The lowest energy per electron in the attractive Hubbard model on a chain with hexagons and five sites per cell

Spin-½ electrons move on an infinite one-dimensional lattice with sites A, B, C, D and E in each cell. Each cell's bonds, with the far end's cell offset in brackets, are of four types:
  α: A–B, D–A(1)
  β: B–C, D–E
  γ: C–E
  δ: B–B(1), D–D(1)
Coordination numbers are 2 for A, C and E, and 4 for B and D.

  H = −Σ_bonds t T_ij + Σ_sites U d_i,

with T_ij = Σ_σ (c†_iσ c_jσ + h.c.), n_i = n_i↑ + n_i↓ and d_i = n_i↑ n_i↓. Here t = 1 and U = −3. What is the least x = x_c for which H + xN ≥ 0 at every electron number N? Then −x_c is the infimum of the energy per electron.

Bounds are rounded outwards (lower ones down, upper ones up), and Lanczos's values of Δ up. Percentages come from the printed bounds.

A lower bound on x_c. A pair of energy Δ shows that x_c ≥ −Δ/2. At wave number k the one-electron levels solve ε⁵ + (4 cos k)ε⁴ − (3 − 2 cos 2k)ε³ − (12 cos k)ε² + (3 − 2 cos 2k)ε + 6 cos k = 0. Apply c†_A↑ c†_A↓ + 3 c†_B↑ c†_B↓ + c†_C↑ c†_C↓ + 3 c†_D↑ c†_D↓ + c†_E↑ c†_E↓, summed over the cells R with phase exp(ikR) at k = 0, to the empty lattice. Lanczos's recursion from this state has the diagonal elements −3, 0, −6/509, ≈0.000083138, ≈−0.021286 and squared couplings 40/3, 1018/105, ≈12.515, ≈9.8321. Numbers marked ≈ are rounded from exact fractions, which the later steps use. Two vectors give Δ = −1.5 − √(2.25 + 40/3) ≤ −5.4475, and further ones −6.0231, −6.2980 and −6.4199.
A larger basis has every configuration, up to translation, that H reaches in a few steps from a pair within one site. With 145 of them, the lowest Δ is about −6.445 at k = 0, −6.362 at π/6, −6.128 at π/3, −5.791 at π/2, −5.430 at 2π/3, −5.145 at 5π/6 and −5.013 at π. At k = 0 the proved bounds are:
steps | configurations | x_c is at least
1 | 19 | 2.7275
2 | 49 | 3.0156
3 | 95 | 3.1611
4 | 145 | 3.2225
6 | 245 | 3.2541
9 | 395 | 3.2596
12 | 545 | 3.2600
One electron at k = 0 has energy at most −3.1149, so x_c ≥ 3.1149, which is no better.

An upper bound. Spread the terms of one cell of H + xN over equivalent places in a cluster operator h, or in several (I, II, …). The whole is then a positive sum of symmetric copies of these, so if the empty state is lowest in each, it is an exact ground state. The table has the least x for which this was proved, with each type of term's total shared equally and with the shares optimized. In equal sharing, each of several clusters counts once for every symmetric copy that it has per cell. The equivalent sites are B ~ D and C ~ E. Sites are named by position, so B1 is site B of cell 1.
row | sites | bonds | equal weights | optimized | excess over 3.26 | seconds
(a) | C0 E0; A0 B0; B0 C0; B0 B1 | 1γ; 1α; 1β; 1δ | 4.820 | 3.863 | 18% | <0.1
(b) | A0 B0 C0; B0 C0 E0; B0 C0 B1 | 1α 1β; 1β 1γ; 1β 1δ | 4.980 | 3.806 | 17% | 0.2
(c) | B0 C0 E0; B0 A1 B1 | 1β 1γ; 1α 1δ | 4.559 | 3.745 | 15% | <0.1
(d) | A0 B0 C0 E0; B0 C0 E0 B1 | 1α 1β 1γ; 1β 1γ 1δ | 4.188 | 3.778 | 16% | 0.2
(e) | B0 C0 E0 A1 B1 | 1α 1β 1γ 1δ | 3.853 | 3.683 | 13% | <0.1
(f) | A0 B0 C0 E0 B1 | 1α 1β 1γ 1δ | 4.113 | 3.673 | 13% | <0.1
(g) | B0 C0 D0 E0 A1 B1 | 2α 2β 1γ 1δ | 4.191 | 3.589 | 10% | 0.3
(h) | A0 B0 C0 D0 E0 A1 B1 | 3α 2β 1γ 1δ | 4.283 | 3.561 | 9.2% | 1
(i) | B0 D0 A1 B1 C1 E1 B2 | 2α 1β 1γ 2δ | 4.919 | 3.488 | 7.0% | 0.9

Row (a), with sites numbered from 1 as listed, has bonds γ 12 in I, α 12 in II, β 12 in III and δ 12 in IV. At x = 3.87, take
  h on I = −T_12 + 2.007(n_1 + n_2)/2.
  h on II = −2 T_12 − 3 d_1 + 0.425 d_2 + 3.87 n_1 + 1.039 n_2.
  h on III = −2 T_12 + 0.217 d_1 − 6 d_2 + 0.702 n_1 + 5.733 n_2.
  h on IV = −2 T_12 − 6.642(d_1 + d_2)/2 + 5.999(n_1 + n_2)/2.
With 1, 2, … electrons the lowest levels are all positive: about 0.004, 0.007, 2.01, 4.01 on I; 0.004, 0.01, 4.05, 7.24 on II; 0.004, 0.008, 4.67, 7.09 on III; 1.00, 0.008, 3.68, 5.36 on IV. So x_c ≤ 3.87. The table's 3.863 has a separate certificate, not shown, with less rounded coefficients.

Row (b) has bonds α 12, β 23 in I, β 12, γ 23 in II and β 12, δ 13 in III. At x = 3.81, take
  h on I = −2 T_12 − 3 d_1 + 0.461 d_2 + 3.81 n_1 + 1.053 n_2 + 0.003 n_3.
  h on II = −0.113 T_12 − T_23 + 0.012 d_1 − 0.674 d_2 − 0.266 d_3 + 0.032 n_1 + 1.412 n_2 + 1.03 n_3.
  h on III = −1.887 T_12 − 2 T_13 − 6.151 d_1 − 0.322 d_3 − 5.06 d_2 + 4.986 n_1 + 1.549 n_3 + 5.175 n_2.
The levels are all positive: about 0.002, 0.005, 0.008, 0.01, 4.00, 7.19 on I; 0.003, 0.005, 0.16, 0.25, 2.27, 4.02 on II; 0.48, 0.005, 2.78, 4.45, 9.12, 11.89 on III. So x_c ≤ 3.81. The table's 3.806 has a separate certificate.

Row (e) has bonds α 45, β 12, γ 23, δ 15. At x = 3.69, take
  h = −2 T_45 − 2 T_12 − T_23 − 2 T_15 − 3 d_4 − 2.378 d_1 − 3.622 d_5 − 6.45 d_2 + 0.45 d_3 + 3.69 n_4 + 3.231 n_1 + 4.149 n_5 + 6.939 n_2 + 0.441 n_3.
The levels are all positive: about 0.20, 0.01, 0.34, 1.04, 3.35, 4.57, 9.26, 12.37, 17.95, 21.90. So x_c ≤ 3.69. The table's 3.683 has a separate certificate.

Row (g) has bonds α 35 56, β 12 34, γ 24, δ 16. At x = 3.59, take
  h = −0.675 T_35 − 1.325 T_56 − 1.723 T_12 − 0.277 T_34 − T_24 − 2 T_16 − 3 d_5 − 2.7 d_1 + 0.262 d_3 − 3.562 d_6 − 4.73 d_2 − 1.27 d_4 + 3.59 n_5 + 3.276 n_1 + 0.233 n_3 + 3.671 n_6 + 5.539 n_2 + 1.641 n_4.
The levels are all positive: about 0.001, 0.003, 0.17, 0.48, 1.68, 2.19, 4.72, 6.24, 10.07, 12.50, 17.49, 20.90. So x_c ≤ 3.59. The table's 3.589 has a separate certificate.

Row (i) is best, and equal weights reach only 3.853. Result: 3.26 ≤ x_c ≤ 3.488. So no larger complex can lie more than 0.228 per electron below the best of the trial states. The upper bound comes from row (i), by a separate certificate that is not shown.